Exactly solvable pieces for the SU(3) Heisenberg model on the diamond-decorated honeycomb lattice, J = (1/2, 1)

SU(3) spins, each with three colours, sit on the infinite honeycomb lattice with every bond replaced by a bonded pair of sites, each joined to both its ends. Its 2D cell has eight sites (A1, A2, B1 to B6), and B3(−1,0) is B3 shifted by (−1,0) cells. Each cell's 15 bonds form two symmetry classes:
class 1, J₁ = 1/2: A1–B1, A1–B2, A1–B3(−1,0), A1–B4(−1,0), A1–B5, A1–B6, A2–B1, A2–B2, A2–B3, A2–B4, A2–B5(0,1), A2–B6(0,1) (making a connected net)
class 2, J₂ = 1: B1–B2, B3–B4, B5–B6 (making dimers)
H = Σ J Pᵢⱼ counts each bond once, and Pᵢⱼ swaps two sites' colours. Bound the ground-state energy per site, e.

Decimal bounds are rounded outwards (lower ones down, upper ones up). Gaps and percentages come from the printed numbers.

Let pₖ be the mean of ⟨P⟩ over class k. The classes have 3/2 and 3/8 bonds per site, so e = (3/4)p₁ + (3/8)p₂. An operator inequality on a small piece, averaged over its symmetry copies, constrains p₁ and p₂ in any state. Minimizing e under such constraints gives a lower bound. A piece's sites are numbered as listed. The sum C of all swaps within a set equals Σ (column − row) over the boxes of its Young diagram, which has at most three rows, and subsets' diagrams combine by the Littlewood–Richardson rule. Diagrams are given by row lengths, in the order of the C terms.

Single bonds allow −1 ≤ p₁, p₂ ≤ 1, so e ≥ −9/8, with the optimum p = (−1, −1).

Stars.
(a) On the six-arm star {A1, B1, B2, B5, B6, B3(−1,0), B4(−1,0)}, P₁₂+P₁₃+P₁₄+P₁₅+P₁₆+P₁₇ = C(1…7) − C(2…7) has minimum −2, at [3,3,1] [3,3] (C = 1, 3), [4,2,1] [4,2] (C = 3, 5) and [5,1,1] [5,1] (C = 7, 9), and next −1. Its six bonds of class 1 give 6p₁ ≥ −2, which the last optimum's −6 violates.
By p₂ ≥ −1 and (a), e = (3/8)p₂ + (1/8)(6p₁) ≥ −3/8 − 1/4 = −5/8, now at p = (−1/3, −1).

Simplices gain nothing, as p = (−1/3, −1) still satisfies the one inequality kept for these pieces: 2p₁ + p₂ ≥ −3, from equal weights on the triangle {A2, B1, B2}.

Complete multipartite pieces.
(b) On the square {A1, A2, B1, B2} (opposite corners first), P₁₃+P₁₄+P₂₃+P₂₄ = C(1…4) − C(3,4) − C(1,2) has minimum −2, at [2,1,1] [2] [1,1] (C = −2, 1, −1) and [2,2] [2] [2] (C = 0, 1, 1), up to swapping like groups of sites, and next 0, for example at [2,1,1] [1,1] [1,1] (C = −2, −1, −1). Its four bonds of class 1 give 4p₁ ≥ −2, which the last optimum's −4/3 satisfies.
They gain nothing, as p = (−1/3, −1) still satisfies the one inequality kept for these pieces.

Pieces with weighted inner bonds.
(c) On the braced square {B1, B2, A1, A2}, 3(P₂₃+P₂₄) + P₁₂+P₁₃+P₁₄ = C(1…4) + 2C(2…4) − 3C(3,4) has minimum −5, at [2,1,1] [1³] [1,1] (C = −2, −3, −1) and [2,1,1] [2,1] [2] (C = −2, 0, 1), and next −3, at [2,2] [2,1] [2] (C = 0, 0, 1). Its bonds 1–3, 1–4, 2–3, 2–4 (class 1) and 1–2 (class 2), counted with their weights, give 8p₁ + p₂ ≥ −5, which the last optimum's −11/3 satisfies.
They gain nothing, as p = (−1/3, −1) still satisfies all 11 inequalities kept for these pieces. The others aren't listed here.

Trial states give upper bounds.
A group of n sites, antisymmetrized in n colours, has P = −1 inside. Between groups of n and m sites with s colours in common, ⟨P⟩ = s/(nm).
Colour {A1, B5, B6} with 1,2,3, {A2, B3, B4} with 1,2,3 and {B1, B2} with 1,2, and repeat in every cell. Then p₁ = (4 × (−1) + 8 × 1/3)/12 = −1/9 and p₂ = −1, so e ≤ −11/24 < −0.4583.
Random colours have e = 3/8, and the trial state gains 5/6 on that.

Each row keeps the pieces above it, except in the last column. Gaps run from the exact fractions above to the −11/24 of the trial state, relative to that gain.
pieces added | inequalities kept for these pieces (the strongest for each left side) | e ≥ | gap | e ≥ from these and single bonds
single bonds | 4 | −1.1250 | 80% | −1.1250
stars | 3 | −0.6250 | 20% | −0.6250
simplices | 1 | −0.6250 | 20% | −1.1250
complete multipartite pieces | 1 | −0.6250 | 20% | −0.7500
pieces with weighted inner bonds | 11 | −0.6250 | 20% | −0.7500
The last column also rests on:
  for complete multipartite pieces, e = (3/8)p₂ + (3/16)(4p₁) ≥ −3/8 − 3/8 = −3/4
  for pieces with weighted inner bonds, e = (9/32)p₂ + (3/32)(8p₁ + p₂) ≥ −9/32 − 15/32 = −3/4
Of the inequalities kept in all rows together, twelve aren't printed above, as no bound in the table needs them.

So −0.6250 ≤ e ≤ −0.4583. The trial state leaves slack 0 in p₂ ≥ −1 and 4/3 in (a). Multiplied by 3/8 and 1/8, that is 0% and 100% of the gap of 1/6. With e ≤ −11/24, single bonds and the lettered inequalities force −0.334 ≤ p₁ ≤ −0.111; p₂ ≤ −0.555. Separable pairs have p₁ ≥ 0 and p₂ ≥ 0, so there are entangled bonds in classes 1 and 2.

With unweighted pieces alone, the bound depends on the number of colours as follows:
colours | inequalities that decide | e ≥
2 | 2p₁ + p₂ ≥ 0 (triangle) | 0
3 | p₂ ≥ −1 (bond); 6p₁ ≥ −2 (six-arm star) | −5/8
4 | p₂ ≥ −1 (bond); 6p₁ ≥ −3 (six-arm star) | −3/4
5 | p₂ ≥ −1 (bond); 6p₁ ≥ −4 (six-arm star) | −7/8
6 | p₂ ≥ −1 (bond); 6p₁ ≥ −5 (six-arm star) | −1
8 | p₁ ≥ −1 (bond); p₂ ≥ −1 (bond) | −9/8